Delsarte–Yudin bounds for 54 particles on the sphere S⁵ with the soft-core repulsion 1/(1 + r⁶)

N = 54 classical particles lie on the unit sphere in ℝ⁶, and r is the chord between two. The energy E sums 1/(1 + r⁶) over all 1431 pairs, and E₀ is its minimum. Particles may coincide.

Bounds are rounded outwards (lower ones down, upper ones up). Gaps and the slack on the trial come from the printed bounds.

Write 1/(1 + r⁶) as f(t), with t = x·y = 1 − r²/2. The zonal polynomials of S⁵ are P₁ = t, P₂ = (6t² − 1)/5, P₃ = (8t³ − 3t)/5, P₄ = (80t⁴ − 48t² + 3)/35, P₅ = (24t⁵ − 20t³ + 3t)/7, … By the addition theorem, each structure factor S_k = 1 + (1/27) Σ_pairs P_k(t) is a sum of squares. For h = Σ c_k P_k,
E = 1458 c₀ − 27 h(1) + Σ_pairs (f − h) + 27 Σ_(k≥1) c_k S_k,
so E₀ ≥ 1458 c₀ − 27 h(1) if h ≤ f and c₁, c₂, … ≥ 0. Numerically f = 0.211 + 0.493 P₁ + 0.493 P₂ + 0.200 P₃ − 0.115 P₄ − 0.235 P₅ − 0.159 P₆ + … The negative P₄ term rules out h = f.

Linear programs find h, and interval arithmetic proves h ≤ f. The dual optimum (uncertified) gives a particle w partners at each contact point t, and its first negative S_k shows the least degree worth trying next.
degree | t (w) with w ≥ 0.01 | f(t) | lower bound | next S_k ≤ −0.002 (k ≤ 14) | seconds
1 | −0.019 (53) | 0.106 | 151.2 | S₂ = −9.6 | 0.04
2 | −1 (7.2), 0.135 (45.8) | 0.015, 0.162 | 203.0 | S₃ = −9.7 | 0.05
3 | −0.808 (7.5), 0.05 (42.5), 1 (3) | 0.021, 0.127, 1 | 230.38 | – | 0.04

The best of 300 descents puts the particles on 18 sites, to within r = 0.02: 2 sites holding 5, 12 sites holding 3 and 4 sites holding 2. Between sites t runs from −0.999 to 0.268. Its S_k start 0.0035, 0.040, 0.083, 5.2, 4.7, 3.1. Its verified energy gives 230.38 ≤ E₀ ≤ 235.86. Random positions average 301.98, so the correlation energy (the amount that the upper bound saves) is 66.12. Relative to the correlation energy, the gap is 128% at degree 1, 50% at 2 and 8.3% at 3.

A short certificate is exactly
h = 0.1762 + 0.379 P₁ + 0.329 P₂ + 0.115 P₃,
with h ≤ f proved on 15 subintervals. It has h(1) = 0.9992 against f(1) = 1, so E₀ ≥ 229.92. Its slack on the trial is 5.94. From unrounded values, the S_k supply 10.9% of that, including S₂ (6.0%) and S₃ (4.3%). The table shares out the rest, assigning the trial's pairs to the nearest local minimum of f − h.
t | P₁, P₂, P₃ | f | h | pairs | share of slack
−0.815 | −0.815, 0.597, −0.377 | 0.0205 | 0.0204 | 325 | 16.1%
0.05 | 0.05, −0.197, −0.03 | 0.1272 | 0.1269 | 1046 | 72.2%
1 | 1, 1, 1 | 1.0000 | 0.9992 | 60 | 0.8%

The same h gives E₀ ≥ 0.0881N² − 0.4996N for every N.
N | lower | trial's sites × occupancy | upper
52 | 212.24 | 1×4 + 12×3 + 6×2 | 218.93
53 | 220.99 | 1×5 + 1×4 + 12×3 + 4×2 | 226.98
54 | 229.92 | 2×5 + 12×3 + 4×2 | 235.86
55 | 239.02 | 1×5 + 2×4 + 12×3 + 3×2 | 245.48
56 | 248.30 | 2×5 + 14×3 + 2×2 | 254.47

Must particles come close? If all pairs have r ≥ r₀, h ≤ f is only needed there, and degree 14 gives E ≥ 231.05 for r₀ = 0.1, E ≥ 233.07 for r₀ = 0.2 and E ≥ 236.49 for r₀ = 0.3. The last exceeds the upper bound, so every ground state has a pair with r < 0.3.